Certifying the spin gap of a C₁₂H₁₀ hydrocarbon with one square and one pentagon in the Hubbard model

The molecule is C₁₂H₁₀, with the SMILES C=CC=C1C=CC1=C1C=CC=C1. Its 12 carbons, numbered in that order, have one π orbital each, and the 13 bonds are 1–2–…–12, 4–7 and 8–12. The Hamiltonian is H = −t Σ hᵢⱼ + U Σ nᵢ↑nᵢ↓, where hᵢⱼ = Σσ (c†ᵢσ cⱼσ + h.c.) hops along a bond. Here t = 1 and U = 6, so energies are in units of t.

For 12 π electrons in this finite lattice model, E(S) is the lowest energy with total spin S. Which spin lies lowest, and by how much?

Bounds are rounded outwards (lower ones down, upper ones up). Gaps and ratios come from the rounded numbers.

The Hückel levels are −2.3996, −1.9417, −1.4287, −0.8233, −0.6180, −0.4484, 0.1627, 0.4584, 1.3639, 1.6180, 1.6924 and 2.3644, so 12 free electrons close a shell below a gap of 0.6111. Atom by atom, the frontier orbitals are (0.52, 0.24, −0.42, −0.42, 0.20, 0.51, 0.03, −0.07, −0.03, 0.06, 0.06, −0.03) at −0.4484 and (0.02, −0.003, −0.02, 0.01, 0.60, −0.10, −0.58, 0.19, 0.27, −0.24, −0.24, 0.27) at 0.1627. The odd ring on atoms 8, 9, 10, 11 and 12 puts the graph outside Lieb's theorem. The table has the first four of the seven possible spins.

S | multiplets | free electrons | E(S) ≤ (Lanczos vector)
0 | 226,512 | −15.32 | −5.139
1 | 382,239 | −14.71 | −4.975
2 | 196,625 | −13.63 | −4.553
3 | 44,044 | −11.44 | −3.692

The trial states suggest Δ = E(1) − E(0) ≈ 0.164, but a positive lower bound on Δ needs a lower bound on E(1) above −5.139. We minimize ⟨H⟩ over moments for which ⟨A†B⟩ is a positive semidefinite matrix, and verify the dual solution in interval arithmetic. The sector enters as ⟨A†Z⟩ = 0 for Z = Σnᵢ − 12 and the total Sᶻ − S and S⁺, which annihilate a multiplet's top state. Moments are averaged over the symmetry (9↔12, 10↔11). Rung 0 draws A and B from 1, cᵢσ, nᵢ, nᵢ↑nᵢ↓, cᵢ↑cᵢ↓ and the spins Sᵢ, and each later rung adds a family, all together with adjoints, spin-rotated images and i ↔ j.

rung | added | moments | seconds | E(0) ≥ | E(1) ≥ | Δ ≥ | Δ ≤
0 | – | 354 and 648 | 1 | −15.082 | −14.516 | −9.377 | 10.107
1 | nᵢ↓cᵢ↑ on the 12 atoms | 496 and 932 | 1.6 | −6.625 | −6.274 | −1.135 | 1.650
2 | Sᶻᵢcⱼ↑ + S⁻ᵢcⱼ↓ on the 13 bonds | 1053 and 2086 | 9.8 | −5.742 | −5.566 | −0.427 | 0.767
3 | Sᶻᵢcₖ↑ + S⁻ᵢcₖ↓ on the 15 pairs i, k two bonds apart | 2055 and 4302 | 58 | −5.467 | −5.335 | −0.196 | 0.492

No rung proves Δ > 0: the last leaves 0.360 between the bounds on E(1), which is 2.2 times the expected gap. The differences of each rung's two lower bounds, 0.351, 0.176 and 0.132 from rung 1 on, are only estimates. At rung 2, a rotation-invariant mixture with only ⟨S²⟩ ≥ 2 has 1053 moments and gives E(1) ≥ −5.788, a loss of 0.222. Keeping Sᶻ = 1 but dropping the condition on S⁺ gives −5.590, a loss of 0.024.

Some uncertified moments at rung 3, beside the symmetry-averaged trial states', are:

moment | S = 0, optimum | S = 0, trial | S = 1, optimum | S = 1, trial
⟨Sᶻ₁⟩ | 0.000 | 0.000 | 0.209 | 0.176
⟨Sᶻ₂⟩ | 0.000 | 0.000 | −0.045 | −0.103
⟨Sᶻ₃⟩ | 0.000 | 0.000 | 0.136 | 0.208
⟨Sᶻ₄⟩ | 0.000 | 0.000 | −0.010 | −0.148
⟨Sᶻ₅⟩ | 0.000 | 0.000 | 0.139 | 0.226
⟨Sᶻ₆⟩ | 0.000 | 0.000 | 0.049 | −0.159
⟨Sᶻ₇⟩ | 0.000 | 0.000 | 0.107 | 0.245
⟨Sᶻ₈⟩ | 0.000 | 0.000 | 0.001 | −0.182
⟨h₁₂⟩ | 0.935 | 1.004 | 0.870 | 0.971
⟨h₂₃⟩ | 0.723 | 0.601 | 0.765 | 0.640
⟨h₃₄⟩ | 0.893 | 0.893 | 0.808 | 0.815
⟨h₄₅⟩ | 0.614 | 0.562 | 0.650 | 0.583
⟨h₄₇⟩ | 0.555 | 0.493 | 0.579 | 0.554
⟨h₅₆⟩ | 0.831 | 0.881 | 0.755 | 0.780
⟨h₆₇⟩ | 0.659 | 0.561 | 0.676 | 0.659
⟨h₇₈⟩ | 0.837 | 0.897 | 0.757 | 0.608
electrons per orbital at −0.6180 | 1.382 | 1.479 | 1.274 | 1.025
electrons per orbital at −0.4484 | 1.357 | 1.347 | 1.287 | 1.310
electrons per orbital at 0.1627 | 0.764 | 0.732 | 0.845 | 1.007
electrons per orbital at 0.4584 | 0.631 | 0.644 | 0.702 | 0.691

For other values of U the first rungs give these lower bounds on Δ.

U | E(0) ≤ | E(1) ≤ | difference | rung 1 | rung 2
1 | −12.511 | −11.934 | 0.577 | 0.198 | 0.380
2 | −10.195 | −9.745 | 0.450 | −0.354 | 0.063
4 | −6.985 | −6.728 | 0.257 | −1.002 | −0.332
8 | −4.021 | −3.905 | 0.116 | −1.072 | −0.408
16 | −2.109 | −2.056 | 0.053 | −0.693 | −0.253